Bose–Bose mixture on the edge-centred triangular lattice at filling 1/2 + 1/2

Each site of the infinite edge-centred triangular lattice (a B site divides each bond of a triangular lattice of A sites) holds any number of bosons a and b, with n = n_a + n_b. An A site (1/4 of all) has 6 neighbours, and a B site has 2 neighbours.
H = −Σ_⟨ij⟩ K_ij + Σ u_i, with K_ij = a_i†a_j + ½b_i†b_j + h.c. and u = (3/2)n_a(n_a − 1) + (3/2)n_b(n_b − 1) − ¾n_a n_b.
Bound e, the lowest energy per site at mean density ⟨n_a⟩ = 1/2 and ⟨n_b⟩ = 1/2.

Bounds and percentage ranges are rounded outwards (lower ends down, upper ends up). Gaps and other percentages come from the printed numbers.

Anderson's bound writes H as a sum of overlapping cluster Hamiltonians h, each at least its lowest level. A chemical potential handles the density: replacing u by v = u + 2.52n_a + 1.28n_b shifts e by 1.9. Each h conserves N = Σ n, so small N can be diagonalized (levels at or near the minimum are rounded down, to certified floors). For the tail of large N, h is bounded by a sum of one-site floors, since K_ij ≤ κ_i + κ_j with κ = n_a + ½n_b, and minimizing over the composition gives u ≥ (9/16)n² − (3/2)n. Of the coefficients of n_a and n_b, the lower is used for n.
A bond, from A to B, has h = −K₁₂ + (1/6)v₁ + ½v₂. On |0, ab⟩, |b, a⟩, |a, b⟩, |ab, 0⟩ it is [1.525, −1/2, −1, 0; −1/2, 221/150, 0, −1; −1, 0, 1.06, −1/2; 0, −1, −1/2, 61/120]. For N = 0…5 the lowest levels, with their (N_a, N_b), are 0, −0.245 (1, 0), −0.4608 (1, 1), −0.46 (2, 1), −0.459 (2, 2), −0.195 (3, 2), and none is below 0.067 from there to N = 10. For whole n the floor is 0.09375n² − 0.83n ≥ 0.7n − 6.24 on A and 0.28125n² − 0.61n ≥ 0.7n − 1.495 on B, so h ≥ 0.7N − 7.735, which is at least −0.035 from N = 11 on. So e ≥ −1.9 + 3/2 × (−0.4608) ≥ −2.592.

Trial states bound e from above. The best Gutzwiller product of one-site states that was found has probabilities P(0), P(1), … ≈ 0.134, 0.330, 0.330, 0.156, 0.042, 0.007, 0.001, <0.001, … with |⟨a⟩| = 0.91 and |⟨b⟩| = 0.84 on A, and 0.427, 0.395, 0.152, 0.024, 0.002, <0.001, … with |⟨a⟩| = 0.60 and |⟨b⟩| = 0.60 on B. From its unrounded amplitudes, on-site energy 0.1855 and hopping −2.3916 give e ≤ −2.206. Products of clusters of 2 and 1 sites, holding 1/6 of the bonds, give −2.211.

In the table, a cluster's bonds first have equal weights within a class, each with its share of its ends. Then each u, n_a, n_b and bond gets its own weight. The chemical potential is optimized for every entry. Sectors up to the listed N are certified one by one, on symmetric states, which hold the lowest level by Perron–Frobenius. Gaps from the reweighted bounds to −2.211 are relative to T = 2.39, the size of the hopping energy in the cluster product.
clusters | sites | N ≤ | states in the largest sector | e ≥ (equal) | e ≥ (reweighted) | gap | seconds
bonds | 2 | 18 | 100 | −2.591 | −2.591 | 16% | 1
pairs of adjacent bonds | 3, 3 | 21 | 2592 | −2.479 | −2.461 | 10% | 30

Once averaged over the lattice's symmetries, a state has the same ⟨n⟩, ⟨u⟩ and ⟨K⟩ throughout each class, and reweighting exploits that. The optimum of the equally weighted pairs of adjacent bonds has these uncertified averages:
part | averages | its best share of the class's u or K
α: 1 A site of degree 2 | ⟨n⟩ = 1.84, ⟨u⟩ = 0.31 | 0.01
β: 2 B sites of degree 1 | ⟨n⟩ = 0.81, ⟨u⟩ = −0.05 | <0.01
2 bonds α–β | ⟨K⟩ = 1.77 | <0.01
γ: 1 B site of degree 2 | ⟨n⟩ = 0.70, ⟨u⟩ = −0.02 | 1.00
δ: 2 A sites of degree 1 | ⟨n⟩ = 1.65, ⟨u⟩ = 0.02 | 0.99
2 bonds γ–δ | ⟨K⟩ = 1.55 | 1.00
After reweighting, and leaving out any cluster whose bonds get almost no weight, ⟨u⟩ = 0.05 on A sites, ⟨u⟩ = −0.03 on B sites and ⟨K⟩ = 1.64 on bonds. Leaving the weights of n, of u or of the bonds unoptimized gives −2.471, −2.472 or −2.470. With all weights free, also making equivalent sites agree on every P(n) up to n = 4 adds nothing visible. Thus −2.461 ≤ e ≤ −2.211, and the Gutzwiller bound is too high by 0.20% to 11% of T.

With the hopping scaled by s, using reweighted bonds:
s | e ≥ | Gutzwiller e ≤
1/4 | −0.782 | −0.583
1/2 | −1.355 | −1.064
3/4 | −1.965 | −1.618
5/4 | −3.225 | −2.811
3/2 | −3.864 | −3.427
2 | −5.149 | −4.678
As e is concave in s, the true hopping energy at s = 1 is at least (−5.149 + 2.211)/1 = −2.938 and at most (−2.211 + 0.782)/0.75 < −1.905.